Bottom of the lowest band, from local energies, in a hexagonal lattice with space group P3̄1m

A particle in the infinite continuum has H = −∇² + V, where

V = 0.2 C₁ + 0.2 C₂
C₁ = cos x + cos y + cos(x − y)
C₂ = cos(2x − y + z) + cos(x − 2y − z) + cos(x + y − z)

The coordinates are the phases bᵢ·r of the cell's reciprocal basis, so ∇² = ∂x² + ∂x∂y + ∂y² + 0.25∂z², with energies in units of ħ²b₁²/2m. Reciprocal vectors G = (h, j, l) have integer entries, and |G|² = h² + hj + j² + 0.25l². Bound the least energy E₀, which is measured from V's mean.

Bounds are rounded outwards (lower ones down, upper ones up). Percentages come from the printed numbers.

Term by term V ≥ −(0.2×3 + 0.2×3) = −1.2, and subdividing the cell proves V ≥ v = −0.901. To improve on E₀ ≥ −0.901, write H = (∇ + ∇S)†·(∇ + ∇S) + ε, with S real and periodic. Here ε = V + ∇²S − |∇S|² is the local energy of exp(−S). The first term is nonnegative and annihilates exp(−S), so min ε ≤ E₀ ≤ max ε (Barta).

Build S from C₁ and C₂. Each symmetrized wave C below has −∇²C = tC, so its coefficient in ∇Cᵢ·∇Cⱼ is that in CᵢCⱼ times (tᵢ + tⱼ − t)/2.

wave | t | size at most
C₁ | 1 | 3
C₂ | 3.25 | 3
C₃ = [cos x + cos y + cos(x − y)] cos z | 1.25 | 3
C₄ = cos(2x − y) + cos(x − 2y) + cos(x + y) | 3 | 3
C₅ = cos 2x + cos 2y + cos(2x − 2y) | 4 | 3
C₆ = cos(2x − y − 2z) + cos(x − 2y + 2z) + cos(x + y + 2z) | 4 | 3
C₇ = [cos 2x + cos 2y + cos(2x − 2y)] cos z | 4.25 | 3
C₈ = cos(3x − 2y + z) + cos(3x − y + z) + cos(2x − 3y − z) + cos(2x + y − z) + cos(x − 3y − z) + cos(x + 2y − z) | 7.25 | 6
C₉ = cos 3x + cos 3y + cos(3x − 3y) | 9 | 3
C₁₀ = cos(4x − 2y + 2z) + cos(2x − 4y − 2z) + cos(2x + 2y − 2z) | 13 | 3

C₁² = 3/2 + C₁ + C₄ + (1/2) C₅, so |∇C₁|² = 3/2 + (1/2) C₁ − (1/2) C₄ − (1/2) C₅
C₁C₂ = C₃ + C₇ + (1/2) C₈, so ∇C₁·∇C₂ = (3/2) C₃ − (3/4) C₈
C₂² = 3/2 + C₆ + C₉ + (1/2) C₁₀, so |∇C₂|² = 39/8 + (5/4) C₆ − (5/4) C₉ − (13/8) C₁₀

For S = s₁C₁ + s₂C₂, ε has mean −1.5 s₁² − 4.875 s₂², and its terms include C₁ times 0.2 − s₁ − 0.5 s₁² and C₂ times 0.2 − 3.25 s₂.

The coefficients 0.2 and 4/65 would make ∇²S cancel V. Tuned for a term-by-term estimate, S = 0.18 C₁ + 0.061 C₂ gives
ε = −0.066739875 + 0.0038 C₁ + 0.00175 C₂ − 0.03294 C₃ + 0.0162 C₄ + 0.0162 C₅ − 0.00465125 C₆ + 0.01647 C₈ + 0.00465125 C₉ + 0.006046625 C₁₀.
The waves add up to at most 0.35754 in size, so E₀ ≥ −0.4243.

Tuned for the true minimum, S = 0.16 C₁ + 0.058 C₂ gives
ε = −0.0547995 + 0.0272 C₁ + 0.0115 C₂ − 0.02784 C₃ + 0.0128 C₄ + 0.0128 C₅ − 0.004205 C₆ + 0.01392 C₈ + 0.004205 C₉ + 0.0054665 C₁₀.
At (π, π/2, π), ε ≈ −0.1631, and subdivision proves −0.1649 ≤ ε ≤ 0.155 everywhere.

Since min ε is concave in S, it can be maximized numerically, and then proved by subdivision. The listed waves join S in order of their terms' sizes in the last ε above. The shortfall is measured from the upper end of −0.067810 ≤ E₀ ≤ −0.067809, which Ritz's method and a Schur complement give in 586 fully symmetric functions (the ground state is positive, so it has that symmetry).

waves in S | rounded coefficients of C₁, C₂ | E₀ ≥ | relative shortfall | time
C₁ and C₂ | 0.16, 0.059 | −0.1649 | 143% | 94 ms
+ C₃, C₈ | 0.16, 0.060 | −0.1100 | 62% | 0.4 s
+ C₄, C₅, C₁₀ | 0.18, 0.060 | −0.0919 | 36% | 1.7 s
+ C₆, C₇, C₉ | 0.17, 0.060 | −0.0852 | 26% | 2.5 s
+ 10 more from the previous row's ε | 0.18, 0.060 | −0.0714 | 5.3% | 1.0 s
+ 20 more from the previous row's ε | 0.18, 0.060 | −0.06834 | 0.78% | 1.8 s

Add one wave to C₁ and C₂ and optimize again, for six of the eight others. C₃ with a rounded coefficient of −0.048 gives E₀ ≥ −0.1522 (removing 13% of the shortfall), C₅ with 0.0057 gives −0.1508 (15%), C₆ with −0.0065 gives −0.1622 (2.8%), C₈ with 0.0024 gives −0.1198 (46%) and C₁₀ with 0.0010 gives −0.1563 (8.9%). C₄ removes little or nothing.

Second-order perturbation theory gives −0.2²×(3/2)/1 − 0.2²×(3/2)/3.25 ≈ −0.07846, which is provably too low, by about 16% of |E₀|.